Bounds on the lowest ²Σ⁺ and ⁴Σ⁺ levels of LiH₄⁴⁺ (line, R = 1.5 bohr)

Three electrons move in the continuum around fixed nuclei: Li, H(1), H(2), H(3) and H(4) lie on a line in that order, with spacing R, where R = 1.5. In atomic units Ĥ = h₁ + h₂ + h₃ + 1/r₁₂ + 1/r₁₃ + 1/r₂₃, with h = −∇²/2 − 3/r_Li − 1/r_H(1) − 1/r_H(2) − 1/r_H(3) − 1/r_H(4). Energies omit the nuclear repulsion, 3·1/1.5 + 3/1.5 + 2·1/3 + 3/3 + 1/4.5 + 3/4.5 + 3/6 ≈ 7.056. The point group is C∞v, of whose rotations about the z axis only multiples of 45° are used to sort the states. In each of the sectors ²Σ⁺ (totally symmetric) and ⁴Σ⁺, the levels are E₀ ≤ E₁ ≤ …, with each multiplet counted once. Enclose E₀.

Bounds are rounded outwards (lower ones and ρ down, upper ones up). Percentage gaps come from the printed numbers.

The simplest bound unites the centres. With the hydrogen-like g_A = −∇²/2 − 7/r_A, h = (3/7)g_Li + (1/7)g_H(1) + (1/7)g_H(2) + (1/7)g_H(3) + (1/7)g_H(4), so dropping the repulsion and filling each g's shells gives at least −55.125 for doublets (1s² 2s) and −36.75 for quartets (1s 2s 2p). The states of h below −1.17 are counted by the eigenvalues above 1 of its Birman–Schwinger kernel. Expanding that in 1925 Sturmians, with a bound on the rest, shows that eigenvalue number 25 is at most 0.982, so there are only 24: 10×σ + 5×π + 2×δ. Gaussian orbitals |i⟩ approximate those, and π + 4×σ more allow for correlation. Bounds on their residuals prove h ≥ Σ eᵢ|i⟩⟨i| − 1.17(1 − P), where P projects on all 30. These are the main ones used below, with their radius about the centre of charge, their mean inverse distance from each kind of centre (which shows where they sit) and their e:

orbital | √⟨r²⟩ | ⟨1/r_Li⟩ | ⟨1/r_H(1)⟩ | ⟨1/r_H(2)⟩ | ⟨1/r_H(3)⟩ | ⟨1/r_H(4)⟩ | e
1σ | 2.18 | 2.98 | 0.69 | 0.34 | 0.22 | 0.17 | −5.906
2σ | 1.31 | 0.65 | 1.26 | 0.83 | 0.41 | 0.25 | −3.383
3σ | 2.13 | 0.42 | 0.62 | 0.86 | 0.94 | 0.47 | −2.848
1π | 2.28 | 0.76 | 0.64 | 0.39 | 0.25 | 0.18 | −2.437
4σ | 2.8 | 0.38 | 0.49 | 0.72 | 0.77 | 0.73 | −2.325
5σ | 3.1 | 0.79 | 0.44 | 0.29 | 0.20 | 0.16 | −2.127
1δ | 2.9 | 0.40 | 0.43 | 0.35 | 0.26 | 0.20 | −1.555

Without repulsion a configuration has its bare energy, the sum of its e. Bazley's projection restores part of the repulsion: by Cauchy–Schwarz, 1/r₁₂ is at least the operator that is (Q r₁₂ Q)⁻¹ on a set Q of orbital pairs and 0 elsewhere. One use of it is to split Ĥ into pairs, as half the sum of hᵢ + hⱼ + 2/rᵢⱼ. Each term is then above −8.416 (³Σ⁺) as a triplet and −8.909 (¹Σ⁺) as a singlet. That gives (3/4)(−8.416 − 8.909) ≥ −12.994 for doublets, which have on average 3/2 pairs of each kind, and (3/2)(−8.416) ≥ −12.624 for quartets, whose three pairs are all triplets. With the three projected repulsions kept together, a state with an electron outside P is only known to lie above the other two electrons' bound plus that electron's −1.17. That is a ceiling on the bounds, at −10.264 − 1.17 = −11.434 for doublets and −8.797 − 1.17 = −9.967 for quartets. With all pairs in Q, the sectors with the lowest bounds are:

sector | lowest configuration | bare | configurations | E₀ ≥
²Σ⁺ | (1σ)² 2σ | −5.906 − 5.906 − 3.383 = −15.195 | 1542 | −12.765
²Π | (1σ)² 1π | −5.906 − 5.906 − 2.437 = −14.249 | 1776 | −11.698
²Δ | (1σ)² 1δ | −5.906 − 5.906 − 1.555 = −13.367 | 1050 | ceiling
⁴Σ⁺ | 1σ 2σ 3σ | −5.906 − 3.383 − 2.848 = −12.137 | 618 | −10.899
⁴Π | 1σ 2σ 1π | −5.906 − 3.383 − 2.437 = −11.726 | 828 | −10.248
⁴Δ | 1σ 2σ 1δ | −5.906 − 3.383 − 1.555 = −10.844 | 466 | ceiling
⁴Σ⁻ | 1σ (1π)² | −5.906 − 2.437 − 2.437 = −10.780 | 366 | ceiling

The next bare energies in ²Σ⁺ are (1σ)² 3σ at −14.660, (1σ)² 4σ at −14.137 and (1σ)² 5σ at −13.939. The next bare energies in ⁴Σ⁺ are 1σ 2σ 4σ at −11.614, 1σ 2σ 5σ at −11.416 and 1σ 3σ 4σ at −11.079. With Q limited to pairs of the lowest orbitals (29 s in all), the ceiling and the first two levels' bounds are:

orbitals | ²Σ⁺ ceiling | E₀ ≥ | E₁ ≥ | ⁴Σ⁺ ceiling | E₀ ≥ | E₁ ≥
2 | −11.612 | −13.291 | −12.865 | −9.987 | −11.666 | −11.143
3 | −11.605 | −12.945 | −12.761 | −9.981 | −11.137 | −10.957
5 | −11.602 | −12.942 | −12.758 | −9.981 | −11.137 | −10.957
7 | −11.574 | −12.911 | −12.520 | −9.976 | −10.934 | −10.575
11 | −11.565 | −12.900 | −12.508 | −9.974 | −10.921 | −10.426
18 | −11.562 | −12.897 | −12.504 | −9.973 | −10.918 | −10.423
24 | −11.555 | −12.889 | −12.495 | −9.972 | −10.914 | −10.414
27 | −11.513 | −12.845 | −12.448 | −9.968 | −10.904 | −10.398
30 | −11.434 | −12.765 | −12.366 | −9.967 | −10.899 | −10.391

For a normalized ψ of K symmetrized correlated Gaussians, λ = ⟨Ĥ⟩ is an upper bound and r = (Ĥ − λ)ψ is the residual. If λ < ρ ≤ E₁, then (Ĥ − E₀)(Ĥ − ρ) ≥ 0, which gives Temple's E₀ ≥ λ − ‖r‖²/(ρ − λ). Even with half its kinetic energy, h is certified to stay above −12.9. So with T the electrons' kinetic energy and any s > 0, Ĥ + c ≥ (T + s)/2 for c = 38.7 + s/2. Dividing the product by Ĥ + c discounts the residual's short wavelengths, and gives the weighted bound E₀ ≥ λ − μ(ρ + c)/(ρ − λ) for a certified μ ≥ 2⟨r|(T + s)⁻¹|r⟩. Both norms are rounded up far enough to cover the rounding of λ.

²Σ⁺ has ρ = −12.366, s = 10 and c = 43.7:

K | λ | ‖r‖² | μ | Temple's bound | weighted bound | seconds
4 | −12.373 | 25.9 | 0.190 | −3712.4 | −862.868 | 0.1
8 | −12.493 | 20.0 | 0.123 | −170.0 | −42.841 | 0.4
16 | −12.556 | 14.9 | 0.0598 | −91.0 | −22.418 | 0.8
32 | −12.584 | 9.38 | 0.0227 | −55.7 | −15.847 | 2.4
64 | −12.595 | 6.05 | 0.00736 | −39.1 | −13.603 | 8.2
128 | −12.598 | 2.75 | 0.00164 | −24.5 | −12.820 | 34
256 | −12.5989 | 1.45 | 0.000353 | −18.83 | −12.6464 | 130

In the last row ρ − λ = 0.2329, so the weighted bound subtracts 0.000353·31.334/0.2329 ≤ 0.0475.

⁴Σ⁺ has ρ = −10.391, s = 10 and c = 43.7:

K | λ | ‖r‖² | μ | Temple's bound | weighted bound | seconds
4 | −10.643 | 18.1 | 0.164 | −82.5 | −32.321 | 0.1
8 | −10.752 | 14.2 | 0.115 | −50.1 | −21.363 | 0.3
16 | −10.819 | 9.79 | 0.0687 | −33.7 | −16.166 | 0.8
32 | −10.855 | 7.91 | 0.0299 | −28.0 | −13.002 | 2.4
64 | −10.869 | 5.00 | 0.0105 | −21.4 | −11.601 | 8.5
128 | −10.874 | 2.88 | 0.00307 | −16.84 | −11.086 | 32
256 | −10.8756 | 1.35 | 0.000676 | −13.67 | −10.9221 | 130

In the last row ρ − λ = 0.4846, so the weighted bound subtracts 0.000676·33.309/0.4846 ≤ 0.0465.

Here are the lower bounds together. In brackets is each one's gap to the best upper bound, relative to the ionization energy (the ion's ground energy, from a separate trial function, less this level's upper bound: −10.108 + 12.598 = 2.490 for ²Σ⁺) and the mean electron repulsion (1.162 for ⁴Σ⁺).

method | ²Σ⁺ | ⁴Σ⁺
united centres | −55.125 (1708%) | −36.75 (2227%)
bare | −15.195 (104%) | −12.137 (109%)
pairs | −12.994 (16%) | −12.624 (150%)
Bazley, 30 orbitals | −12.765 (6.7%) | −10.899 (2.0%)
Temple | −18.83 (250%) | −13.67 (240%)
weighted | −12.6464 (1.9%) | −10.9221 (4.0%)
E₀ ∈ | [−12.6464, −12.5989] | [−10.899, −10.8756]

⁴Σ⁺ − ²Σ⁺ is in [1.6999, 1.7708], and the first row whose bound on ⁴Σ⁺ proves that order is "bare". Adding at least 7.055 for the centres puts ²Σ⁺ above −5.592, at least 2.130 above separated ground-state Li⁺ + H + H⁺ + H⁺ + H⁺ (at most −(3 − 5/16)² − 1/2 ≤ −7.722, by a screened 1s² trial function). Adding at least 7.055 for the centres puts ⁴Σ⁺ above −3.844, at least 1.656 above separated ground-state Li²⁺ + H + H + H⁺ + H⁺ (−9/2 − 1/2 − 1/2 = −5.5). The lowest doublet is ²Σ⁺, as the same methods give ²Π ≥ −11.698 and at least −11.434 in every other sector. The lowest quartet is ⁴Σ⁺, as the same methods give ⁴Π ≥ −10.248 and at least −9.967 in every other sector. The last trial functions have these means, which are not bounds (Σ runs over the electrons or their pairs, and equivalent centres are averaged):

state | kinetic energy | r₁₂ | Σ1/rᵢⱼ | Σ1/r_Li | Σ1/r_H(1) | Σ1/r_H(2) | Σ1/r_H(3) | Σ1/r_H(4)
²Σ⁺ | 8.026 | 2.60 | 2.208 | 5.658 | 2.042 | 1.750 | 1.298 | 0.766
⁴Σ⁺ | 6.571 | 3.25 | 1.162 | 3.857 | 2.331 | 1.841 | 1.753 | 1.113